Delsarte–Yudin and Cohn–Woo three-point bounds for 14 particles on the sphere S² with the long-range repulsion −r^(3/2)

N = 14 classical particles lie on the unit sphere in ℝ³, and r is the chord between two. The energy E sums −r^(3/2) over all 91 pairs, and E₀ is its minimum.

Bounds are rounded outwards (lower ones down, upper ones up). The percentages that pairs and triples leave or close come from the printed bounds.

With t = x·y = 1 − r²/2, a pair has f(t) = −(2 − 2t)^(3/4). The zonal polynomials of S² are P₁ = t, P₂ = (3t² − 1)/2, P₃ = (5t³ − 3t)/2, P₄ = (35t⁴ − 30t² + 3)/8, P₅ = (63t⁵ − 70t³ + 15t)/8, P₆ = (231t⁶ − 315t⁴ + 105t² − 5)/16, … By the addition theorem, each structure factor S_k = 1 + (1/7) Σ_pairs P_k(t) is a sum of squares. For h = Σ c_k P_k,
E = 98 c₀ − 7 h(1) + Σ_pairs (f − h) + 7 Σ_(k≥1) c_k S_k,
so E₀ ≥ 98 c₀ − 7 h(1) if h ≤ f and c₁, c₂, … ≥ 0.

Where should h touch f? The uniform moments are ⟨t^j⟩ = 0, 1/3, 0, 1/5, 0, 1/7, … If S₁ to S_m vanished, a particle's 13 partners would have Σ t^j = 14⟨t^j⟩ − 1 = −1, 11/3, −1, 9/5, −1, 1, … up to j = m. Rule m, the Gauss or Radau quadrature for these sums, puts w partners at each root t of a polynomial. As f's derivatives are nonnegative, its Hermite interpolant there is an h ≤ f. Each has c_k ≥ 0, and proves E₀ ≥ 7 Σ w f. The last column is the rule's own 1 + Σ w P_(m+1)(t), which no real configuration can make negative. All entries are calculated from the unrounded t and w.
m | polynomial | t (w) | f(t) | lower bound | S_(m+1)
1 | 13t + 1 | −1/13 (13) | −1.778 | −161.80 | −5.4
2 | (t + 1)(9t − 2) | −1 (3.18), 2/9 (9.82) | −2.828, −1.393 | −158.726 | −5.2
3 | 15t² + 3t − 4 | −0.626 (6.21), 0.426 (6.79) | −2.422, −1.109 | −158.028 | −2.7
4 | (t + 1)(10t² − t − 2) | −1 (1.3), −2/5 (6.17), 1/2 (5.53) | −2.828, −2.165, −1.000 | −157.9116 | −1.5
5 | 25t³ + 15t² − 9t − 3 | −0.857 (2.58), −0.267 (5.36), 0.524 (5.05) | −2.675, −2.009, −0.9638 | −157.8926 | 1.8
At m = 6, the rule has a root outside (−1, 1). Rule 5 has S₇ = 4.8, S₈ = −0.80, S₉ = −0.64, S₁₀ = 1.2, S₁₁ = 0.39. Imposing S_k ≥ 0 up to k = 20 gives −157.89088.

For an explicit h of degree 5, round the nodes to −0.9, −0.9, −0.3, −0.3, 0.5, 0.5 (doubled where h is tangent). Calculated unrounded and shown to 6 decimals, f's divided differences are
order 0: −2.721684, −2.721684, −2.047529, −2.047529, −1, −1
order 1: 1.074349, 1.123592, 1.181267, 1.309411, 1.5
order 2: 0.082072, 0.096124, 0.16018, 0.238236
order 3: 0.023421, 0.045754, 0.09757
order 4: 0.015953, 0.037011
order 5: 0.015042
h = −2.721684 + 1.074349(t + 0.9) + 0.082072(t + 0.9)² + 0.023421(t + 0.9)²(t + 0.3) + 0.015953(t + 0.9)²(t + 0.3)² + 0.015042(t + 0.9)²(t + 0.3)²(t − 0.5)
= −1.681986 + 1.260257t + 0.157697t² + 0.07344t³ + 0.044532t⁴ + 0.015042t⁵
= −1.620514 + 1.310767 P₁ + 0.130578 P₂ + 0.036061 P₃ + 0.010179 P₄ + 0.00191 P₅.
Here f − h = (t + 0.9)²(t + 0.3)²(t − 0.5)² f⁽⁶⁾(ξ)/720 ≥ 0, h(1) = −0.131019 and E₀ ≥ −157.894.

Could real particles follow rule 5? Call its shells A, B, C. The polynomials ℓ_a = Σ ℓ_ak P_k that are 1 on shell a and 0 on the others are 0.2375 − 0.3154 P₁ + 0.8192 P₂, 0.2478 − 0.7133 P₁ − 1.4294 P₂, 0.5147 + 1.0288 P₁ + 0.6102 P₂. Sums of their products would be uniform averages, so a pair in shell c, at t, would carry 14 Σ ℓ_ak ℓ_bk P_k(t)/n_k − ℓ_a(1)δ_bc − ℓ_b(1)δ_ac triangles with the other sides a and b, where n_k = 1, 3, 5 counts harmonics. The table uses the unrounded t and ℓ, and takes each triangle on one of its sides.
ab on c | Gram determinant | count
AA on A | −2.459 | 0.038
AB on A | −0.932 | −0.151
AC on A | 0.027 | 1.696
BB on A | 0.001 | 2.263
BC on A | 0.16 | 3.252
CC on A | −0.754 | 0.104
BB on B | 0.747 | 1.768
BC on B | 0.657 | 1.507
CC on B | 0.233 | 1.979
CC on C | 0.464 | 1.898
The count is negative for AB on A. The count is positive, although a negative determinant forbids the triangle, for AA on A and CC on A.

For three distinct particles x, y, z let u = x·y, v = x·z, p = y·z − uv and q = (1 − u²)(1 − v²). The zonal polynomials of the azimuths about x become Q₀ = 1, Q₁ = p, Q₂ = 2p² − q, Q₃ = 4p³ − 3pq, Q₄ = 8p⁴ − 8p²q + q², Q₅ = 16p⁵ − 20p³q + 5pq², … Averaged over triples, M_k[i, j] = 12⟨u^i v^j Q_k⟩ + ⟨u^(i+j) (1 − u²)^k⟩ is positive semidefinite, by the same addition theorem, and the Gram determinant requires q ≥ p². A semidefinite program adds this up to total degree D, and interval arithmetic verifies its bound.
D | moments | nearest shells t (w) with w > 0.06, uncertified | lower bound | seconds
10 | 66 | …, −0.44 (2.9), −0.33 (0.1), −0.14 (2.9), 0.5 (2.1), 0.55 (2.8) | −157.88974 | 0.3
12 | 101 | …, −0.52 (1.9), −0.22 (3.8), 0.19 (0.3), 0.49 (3.2), 0.59 (1.7) | −157.88710 | 0.7
14 | 146 | …, −0.38 (2.4), −0.16 (2.6), 0.44 (1.9), 0.55 (2.9), 0.66 (0.2) | −157.88542 | 2.8
16 | 203 | …, −0.5 (2.1), −0.22 (3.5), 0.09 (0.3), 0.46 (2.9), 0.59 (2.1) | −157.88426 | 17

The best of 1000 numerical descents has, numerically, the point group D6d, 2 kinds of site (12 + 2) and the Delaunay coordinations 5 (×12), 6 (×2). Its pairs lie at t = −1 (×1), −0.895 (×12), −0.568 (×6), −0.465 (×12), −0.216 (×12), −0.176 (×12), 0.463 (×12), 0.465 (×12), 0.608 (×12), where f = −2.828, −2.716, −2.356, −2.239, −1.948, −1.899, −1.055, −1.052, −0.8331 (at the unrounded t). Its verified energy gives −157.88426 ≤ E₀ ≤ −157.88204. Random positions average −147.08, so the correlation energy (the amount that the upper bound saves) is 10.80. Pairs alone leave 0.082% of the correlation energy. Triples close 12.9% of that at D = 10, 42.8% at D = 12, 61.8% at D = 14 and 74.9% at D = 16, leaving 0.021%.

At D = 14 the gain over pairs (uncertified) falls to 95% without q ≥ p², 82% without M₀, 1% without M₁, 33% without M₂, 47% without M₃ and 88% without M₄. It stays above 95% without M₅. These tests don't cover the other constraints. At D = 16, S₁ to S₉ are 0, 0.00036, 0.00077, 0.010, 0.065, 2.5, 3.0, 0.13, 0.15 in the relaxed optimum (where 0 means under 10⁻⁴) and 0, 0.00086, 0, 0.043, 0, 2.6, 3.0, 0.00016, 0.25 in the trial. On the trial, the certificate's slack comes from M₃ (36%), penalized triangles (23%), M₄ (14%), M₁ (10%), M₀ (7%), M₂ (6%) and smaller terms (4%). No pair's slack can exceed the gap, so interval bounds on it show that a ground state has every r ≥ 0.36.